Handy–Bessis bounds for the potential 6x² on −1 < x < 2

A particle is held in −1 < x < 2 by hard walls, where ψ = 0. It has H = ½p² + V, with V = 6x² and ħ = m = 1. Bound the lowest level, E₀.

Bounds, including derived ones, are rounded outwards (lower ones down, upper ones up). Widths and widening factors come from the printed numbers.

The lowest state has no node, so μₜ = ∫xᵗψ dx are the moments of a positive measure. For a test function h, (H − E)h = R with
  R = −0.5h″ + (6x² − E)h.
At E = E₀, ∫Rψ dx = −σ₋h(−1) − σ₊h(2), where σ₋ = 0.5|ψ′| at x = −1 and σ₊ = 0.5|ψ′| at x = 2. Taking h = xᵗ gives
  6μₜ₊₂ − Eμₜ − 0.5t(t − 1)μₜ₋₂ + σ₋·(−1)ᵗ + σ₊·2ᵗ = 0
With μ₀ = 1, in terms of E, μ₁, μ₂ and μ₃,
  σ₊ = (E + Eμ₁ − 6μ₂ − 6μ₃)/3
  σ₋ = (2E − Eμ₁ − 12μ₂ + 6μ₃)/3
  μ₄ = (1 − 2E − Eμ₁ + 12μ₂ + Eμ₂ + 6μ₃)/6
  μ₅ = (−2E + 3μ₁ − 3Eμ₁ + 12μ₂ + 18μ₃ + Eμ₃)/6

Their Hankel matrix must be positive, also when weighted by 2 + x − x². For instance,
  μ₂μ₄ − μ₃² = (μ₂ − 2Eμ₂ − Eμ₁μ₂ + 12μ₂² + Eμ₂² + 6μ₂μ₃ − 6μ₃²)/6 ≥ 0
Where that fails, some h has R > 0 and is not negative at a wall, which the integral above forbids at E₀. At E = 1,
  h = x⁴ − 3x² + 0.2x + 2.9
  h″ = 12x² − 6
  R = 6x⁶ − 19x⁴ + 1.2x³ + 14.4x² − 0.2x + 0.1
R is positive for −1 < x < 2, with minimum 0.099 at x ≈ 0.00694. As h > 0 too, the local energy E + R/h exceeds E, and E₀ > 1 (Barta).
At E = 2.4,
  h = x⁶ + x⁵ − 7x⁴ − 0.5x³ + 12.3x² − 0.5x − 6.2
  h″ = 30x⁴ + 20x³ − 84x² − 3x + 24.6
  R = 6x⁸ + 6x⁷ − 44.4x⁶ − 5.4x⁵ + 75.6x⁴ − 11.8x³ − 24.72x² + 2.7x + 2.58
R is positive for −1 < x < 2, with minimum 0.10 at x ≈ −0.396. Here h(−1) = 0.1 and h(2) = 22, and h changes sign at x ≈ −0.923 and 0.982. Kept only where h < 0, so that hR < 0, the test function is a trial state of energy below E, so E₀ < 2.4.
The table has the best bounds found as more moments are used, each with an exactly checked h. Diagonalization guides the search for E. The interval's width is relative to the first excitation energy, E₁ − E₀ ≈ 3.91.

moments up to | matrix size | E₀ | width | seconds
x² | 2 | ≥ −0.1 | — | 0.03
x⁴ | 3 | ≥ 0.4 | — | 0.04
x⁶ | 4 | [1.1, 5.2] | 1.0 | 0.07
x⁸ | 5 | [1.51, 2.26] | 0.19 | 0.07
x¹⁰ | 6 | [1.72, 1.97] | 0.064 | 0.07
x¹² | 7 | [1.800, 1.859] | 0.015 | 0.09
x¹⁴ | 8 | [1.8259, 1.8349] | 0.0023 | 0.1
x¹⁶ | 9 | [1.8293, 1.83047] | 3.0×10⁻⁴ | 0.1
x²⁰ | 11 | [1.829976, 1.8299861] | 2.6×10⁻⁶ | 0.2
x²⁴ | 13 | [1.82998177, 1.82998188] | 2.8×10⁻⁸ | 0.2

With moments up to x¹⁰: leaving out the matrix weighted by 2 + x − x² widens the interval to [1.57, 2.30], by a factor of 2.9. Leaving out the sign of σ₋ and σ₊ widens the interval to [1.69, 1.97], by a factor of 1.12.

Let E* be the lowest level for V = 3x². With test functions h,
  R = −0.5h″ + (3x² − E)h
  3μₜ₊₂ − Eμₜ − 0.5t(t − 1)μₜ₋₂ + σ₋·(−1)ᵗ + σ₊·2ᵗ = 0
  σ₊ = (E + Eμ₁ − 3μ₂ − 3μ₃)/3
  σ₋ = (2E − Eμ₁ − 6μ₂ + 3μ₃)/3
  μ₄ = (1 − 2E − Eμ₁ + 6μ₂ + Eμ₂ + 3μ₃)/3
At E = 1.1,
  h = −x⁶ + 7x⁴ + 2x³ − 21x² + 1.4x + 18.6
  h″ = −30x⁴ + 84x² + 12x − 42
  R = −3x⁸ + 22.1x⁶ + 6x⁵ − 55.7x⁴ + 2x³ + 36.9x² − 7.54x + 0.54
R is positive for −1 < x < 2, with minimum 0.15 at x ≈ 0.105. Also h > 0, so E* > 1.1.
At E = 1.8,
  h = x⁶ + 20x⁵ − 70x⁴ − 10x³ + 173x² − 23x − 116
  h″ = 30x⁴ + 400x³ − 840x² − 60x + 346
  R = 3x⁸ + 60x⁷ − 211.8x⁶ − 66x⁵ + 630x⁴ − 251x³ − 239.4x² + 71.4x + 35.8
R is positive for −1 < x < 2, with minimum 0.77 at x ≈ −0.389. Here h(−1) = 1 and h(2) = 34, and h changes sign at x ≈ −0.972 and 1.25, so E* < 1.8.
Moments up to x²⁴ put E* in [1.38810569, 1.38810571], and E* − E₀ in [−0.44187619, −0.44187606].